Quantum free energy of a crystal with the pyrochlore structure at T = 1/4

An infinite crystal has lattice vectors (0, 2, 2), (2, 0, 2) and (2, 2, 0), with A of mass 1 at (0, 0, 0), (0, 1, 1), (1, 0, 1), (1, 1, 0). Each pair along a unit vector n has energy ½κ(n·(u − u′))² in its displacements, with κ = 4 at distance √2 and κ = 1 at distance √6. With ħ and Boltzmann's constant 1, bound W, the excess of the quantum over the classical free energy per mode.

Bounds are rounded outwards (lower ones down, upper ones up), and the gaps between them come from the printed numbers.

W is the mean of g = T ln(sinh y/y), y = 2√x, over the eigenvalues x = ω² of D, the matrix of force constants. As a sum of T ln(1 + x/ν²) over Matsubara frequencies ν, g(x) has derivatives of alternating sign. Since (a − b)² ≤ 2a² + 2b² for each spring, x is at most twice the highest ω² of one atom with the rest clamped, so x ≤ 112/3.

Each site has six springs of 4 and twelve springs of 1, so its own block of D has eigenvalues 26/3, 26/3, 56/3 and it adds to tr D² 2×(26/3)² + (56/3)² + 6×16 + 12×1 = 1820/3.

For k = 0, 1, …, the moments mₖ = ⟨xᵏ⟩ begin 1, 12, 1820/9, 225103/54, 290531/3, 588493921/243. The means of (112/3 − x)xᵏ begin 76/3, 2212/9, 60859/18, 4761431/81, 290071823/243.

A Gauss, Radau or Lobatto rule replaces the spectrum by a few weighted nodes with the same moments up to order K, fixing none, one or both ends of x's range as nodes. The others are the roots of a polynomial that is orthogonal under the weight which vanishes at those ends. The rule integrates a Hermite interpolant of g, whose remainder has one sign, so rules with a node at 0 give lower bounds and the others upper bounds.
K = 1: Lobatto gives (19/28) g(0) + (9/28) g(112/3), so W ≥ 0.725.
   Gauss gives g(12), so W ≤ 1.075.
K = 2: Radau gives (131/455) g(0) + (324/455) g(455/27), so W ≥ 0.963.
   Radau gives 0.9168 g(553/57) + (131/1575) g(112/3) ≈ 0.850 + 0.188, so W ≤ 1.038.
K = 3: Lobatto gives 0.2000 g(0) + 0.75779 g(13.757) + 0.04220 g(112/3) ≈ 0 + 0.894 + 0.095, so W ≥ 0.989.
   Gauss, from the roots of 9432x² − 282189x + 1478908, gives 0.6808 g(6.775) + 0.319214 g(23.1432) ≈ 0.48725 + 0.53184, so W ≤ 1.020.
K = 4: Radau, from the roots of x² − 34.9593x + 241.748, gives 0.1012 g(0) + 0.68174 g(9.4928) + 0.217084 g(25.4665) ≈ 0 + 0.62218 + 0.38467, so W ≥ 1.0068.
   Radau, from the roots of x² − 26.070x + 119.46, gives 0.5927 g(5.932) + 0.3909 g(20.14) + 0.01638 g(112/3) ≈ 0.3845 + 0.5949 + 0.0370, so W ≤ 1.0164.

Gaps are relative to the last row's midpoint, W ≈ 1.01, and some odd K are skipped.
K | W ≥ | W ≤ | gap/W
5 | 1.0096 | 1.0143 | 0.47%
6 | 1.0121 | 1.0139 | 0.18%
7 | 1.01249 | 1.01338 | 0.088%
8 | 1.01293 | 1.01331 | 0.038%
10 | 1.013119 | 1.013206 | 0.0086%
12 | 1.013160 | 1.013184 | 0.0024%
These rules and 12 exact moments took 3 s. The Wigner–Kirkwood series begins 2 − 364/81 + 1800824/76545 − 2324248/14175 ≈ −142.9, with growing terms. At K = 8, knowing only x ≤ 224/3 gives W ≤ 1.01335, and having no ceiling W ≤ 1.01338, which multiply the gap by 1.1 and 1.2.

The derivatives of √x alternate too, so the K = 12 rules put the zero-point energy per mode at 1.6397 ≤ ⟨ω⟩/2 ≤ 1.6413.